Finite-size gap criteria for a 6-state chain with a matrix-product ground state

On an infinite chain with the states |0⟩, |1⟩, |2⟩, |3⟩, |4⟩, |5⟩, Ω has amplitudes ⋯A(s₁)A(s₂)⋯, where
A(0) = [[0,0,2], [0,0,0], [0,0,0]]
A(1) = [[0,0,0], [1,0,0], [0,−2,0]]
A(2) = [[1,0,0], [0,−2,0], [0,0,1]]
A(3) = [[0,2,0], [0,0,1], [0,0,0]]
A(4) = [[0,0,0], [1,0,0], [0,2,0]]
A(5) = [[0,0,0], [0,0,0], [1,0,0]]
In H = Σhᵢ, each h projects 2 adjacent sites on the kernel of their density matrix in Ω. Bound the bulk gap Δ.

All bounds are rounded outwards (lower ones down, upper ones up). The percentage width comes from the printed bounds, as does the percentage after “at least”, which is rounded down.

The entries of A(s₁)A(s₂) give the 2-site states that occur in Ω:
(1,1): 2|05⟩ + |22⟩ + 2|31⟩ + 2|34⟩
(1,2): −4|01⟩ + 4|04⟩ + 2|23⟩ − 4|32⟩
(1,3): 2|02⟩ + 2|20⟩ + 2|33⟩
(2,1): |12⟩ − 2|21⟩ − 2|24⟩ + |35⟩ + |42⟩
(2,2): 2|13⟩ + 4|22⟩ − 2|31⟩ + 2|34⟩ + 2|43⟩
(2,3): 2|10⟩ − 2|23⟩ + |32⟩ + 2|40⟩
(3,1): −2|11⟩ − 2|14⟩ + |25⟩ + 2|41⟩ + 2|44⟩ + |52⟩
(3,2): 4|12⟩ − 2|21⟩ + 2|24⟩ − 4|42⟩ + 2|53⟩
(3,3): −2|13⟩ + |22⟩ + 2|43⟩ + 2|50⟩
They span 9 of 36 dimensions. Products of length 2 span all 3×3 matrices and 3 sites have exactly 9 zero-energy states. So on any longer stretch those differ only by their end indices, and Ω is the infinite chain's only one. The range of h is the orthogonal complement, spanned by these orthogonal vectors (squared norms in brackets):
φ₁ = |00⟩ (1); φ₂ = |03⟩ (1); φ₃ = |15⟩ (1); φ₄ = |30⟩ (1); φ₅ = |45⟩ (1); φ₆ = |51⟩ (1); φ₇ = |54⟩ (1); φ₈ = |55⟩ (1)
φ₉ = |01⟩ + |04⟩ (2); φ₁₀ = |10⟩ − |40⟩ (2); φ₁₁ = |01⟩ − |04⟩ + 2|10⟩ + 4|23⟩ + 2|40⟩ (26); φ₁₂ = 22|01⟩ − 22|04⟩ + 5|10⟩ − 16|23⟩ − 52|32⟩ + 5|40⟩ (3978)
φ₁₃ = |02⟩ − |20⟩ (2); φ₁₄ = |02⟩ + |20⟩ − 2|33⟩ (6)
φ₁₅ = |05⟩ − |13⟩ − |31⟩ − |50⟩ (4); φ₁₆ = |05⟩ + |13⟩ − 2|22⟩ − |31⟩ + |34⟩ + |43⟩ + |50⟩ (10); φ₁₇ = |05⟩ + |13⟩ + |31⟩ − 2|34⟩ + 2|43⟩ − |50⟩ (12); φ₁₈ = 8|05⟩ + 3|13⟩ + 4|22⟩ − 3|31⟩ − 7|34⟩ − 7|43⟩ + 8|50⟩ (260)
φ₁₉ = |11⟩ − |14⟩ (2); φ₂₀ = |25⟩ − |52⟩ (2); φ₂₁ = |41⟩ − |44⟩ (2); φ₂₂ = |11⟩ + |14⟩ + |41⟩ + |44⟩ (4); φ₂₃ = |11⟩ + |14⟩ + 4|25⟩ − |41⟩ − |44⟩ + 4|52⟩ (36)
φ₂₄ = |12⟩ + |21⟩ − |24⟩ − |35⟩ (4); φ₂₅ = |12⟩ + |24⟩ + |42⟩ − |53⟩ (4); φ₂₆ = |12⟩ + 3|21⟩ − |24⟩ + 5|35⟩ − 2|42⟩ − 2|53⟩ (44); φ₂₇ = |12⟩ + 2|21⟩ + |24⟩ + 2|35⟩ + 3|42⟩ + 5|53⟩ (44)

H² is H plus anticommutators, and only those of overlapping terms can be negative. Projectors obey {h₁,h₂} ≥ −c(h₁ + h₂), where c² is the largest eigenvalue x < 1 of h₁h₂. Its distinct blocks with such an x above 0, with the inner products of the unnormalized vectors:
On the 13 states connected to |001⟩ h₁ and h₂ have ranks 10 and 10; (x − 1)⁷(210681x² − 68391x + 2401) = 0; x = 0.285
φ₁|2⟩, φ₂|3⟩, φ₁₃|0⟩, φ₁₄|0⟩ against |2⟩φ₁, |3⟩φ₄, |0⟩φ₁₃, |0⟩φ₁₄: [[0,0,1,1], [0,0,0,−2], [−1,0,−1,1], [1,−2,−1,1]]; (9x − 1)(x − 1)³ = 0; x = 1/9
On the 21 states connected to |005⟩ h₁ and h₂ have ranks 15 and 15; x = 0.460
On the 34 states connected to |011⟩ h₁ and h₂ have ranks 23 and 23; x = 0.327
On the 27 states connected to |012⟩ h₁ and h₂ have ranks 18 and 18; x = 0.467
On the 36 states connected to |015⟩ h₁ and h₂ have ranks 25 and 25; x = 0.481
On the 30 states connected to |055⟩ h₁ and h₂ have ranks 22 and 22; x = 0.164
On the 23 states connected to |111⟩ h₁ and h₂ have ranks 19 and 19; (99x − 1)²(x − 1)¹⁵(9801x² − 873x + 16) = 0; x = 0.0633
On the 11 states connected to |115⟩ h₁ and h₂ have ranks 10 and 10; (324x − 1)(x − 1)⁹ = 0; x = 1/324
So c ≤ 0.694: H² ≥ (1 − 2c)H has coefficient −0.388 and fails.

Finite-size criteria. Let εₘ be the least nonzero level of m consecutive terms. Here ε₃ ≥ 0.2832, so for weights wⱼ the translates of (Σwⱼhⱼ)² sum to at least ε₃(Σwⱼ)²H/3, by Cauchy–Schwarz. That sum counts the products of terms n apart with weight qₙ = Σwⱼwⱼ₊ₙ. Compared with q₁H², it lacks only products of commuting terms, which are ≥ 0, and h² = h bounds its excess.
Knabe's flat weights: w = (1, 1, 1), q = (3, 2, 1), so 2H² + H ≥ (3²/3)·0.2832H, which is empty unless ε₃ > 1/3.
Gosset and Mozgunov's j(m + 1 − j): w = (3, 4, 3), q = (34, 24, 9), so 24H² + 10H ≥ (10²/3)·0.2832H, which is empty unless ε₃ > 3/10.

The transfer map E(X) = ΣA(s)XA(s)ᵀ is [[1,4,4], [2,4,1], [1,8,1]] on X₁₁,X₂₂,X₃₃, [[−2,2], [0,−2]] on X₁₂,X₂₃ (likewise transposed) and 1 on X₁₃ (likewise transposed). From (x + 2)⁴(x − 1)²(x − 8)(x² + 2x + 5) = 0 its top eigenvalue is λ = 8, with left eigenvector L = diag(1, 3, 1) and right R = diag(4, 3, 4). The next in modulus is 2.236e^(±0.65πi), so the correlation length is 0.784.

Upper bound. Superpose, with phases zˣ = e^(ikx), the states in which site x has B in place of A, where B(0) = 0, B(1) = 0, B(2) = e₂₁ + 2e₃₂, B(3) = −e₁₁ − e₃₃, B(4) = −2e₃₁, B(5) = 0 in matrix units eᵢⱼ. A term of H feels only the copies with B under it, and each φ with N ≠ 0 contributes:
φ | N = ⟨φ|BA + zAB⟩ | tr(N†LNR)/‖φ‖²
φ₂ | −2ze₁₃ | 16
φ₄ | −2e₁₃ | 16
φ₉ | −4ze₁₁ | 32
φ₁₀ | 4e₃₃ | 32
φ₁₁ | 8e₂₂ − 4ze₃₃ | 320/13
φ₁₂ | 52e₁₁ + (−32−104z)e₂₂ + 16ze₃₃ | 29.76 + (256/17) cos k
φ₁₃ | 4ze₁₂ − 2e₂₃ | 48
φ₁₄ | (4+4z)e₁₂ + (2+2z)e₂₃ | 32 + 32 cos k
φ₁₅ | ze₂₁ − 2e₃₂ | 6
φ₁₆ | −2e₂₁ − 4ze₃₂ | 48/5
φ₁₇ | ze₂₁ − 2e₃₂ | 2
φ₁₈ | (4+10z)e₂₁ + (20+8z)e₃₂ | 696/65 + (96/13) cos k
φ₂₄ | e₃₁ | 1
φ₂₅ | −ze₃₁ | 1
φ₂₆ | (3−2z)e₃₁ | 13/11 − (12/11) cos k
φ₂₇ | (−2−3z)e₃₁ | 13/11 + (12/11) cos k
The sum 263.05 + (12032/221) cos k, over λ²tr(LR) = 1088, is the energy per site: 0.1917 at k = π. Copies 0,1,2,3 sites apart overlap by 6/17, −3/34, 3/34, −21/544, and the Fourier sum of all overlaps is the squared norm per site, 14/17. So Δ ≤ 0.233. The single mode Σₓe^(ikx)(Oₓ − ⟨O⟩)Ω with O = |2⟩⟨4| and k = π gives 0.617. Optimizing B on 1, 2 sites (45, 270 parameters, 0.3 s) gives Δ ≤ 0.233, 0.215 at k = π.

The lower bounds from each length follow, but no length makes a finite-size criterion positive. A semidefinite program also finds a γ for which H² − γH splits into positive m-term pieces and positive distant products, so Δ ≥ γ.
m | largest matrix | εₘ ≥ | unknowns in the program | γ | seconds
2 | 36 | 0.3066 | 56 | fails (≈ −0.17) | 0.2
3 | 184 | 0.2832 | 2525 | 0.193 | 11

So 0.193 ≤ Δ ≤ 0.215, a width of 10% of the upper bound. The level ε₃ exceeds Δ by at least 31%.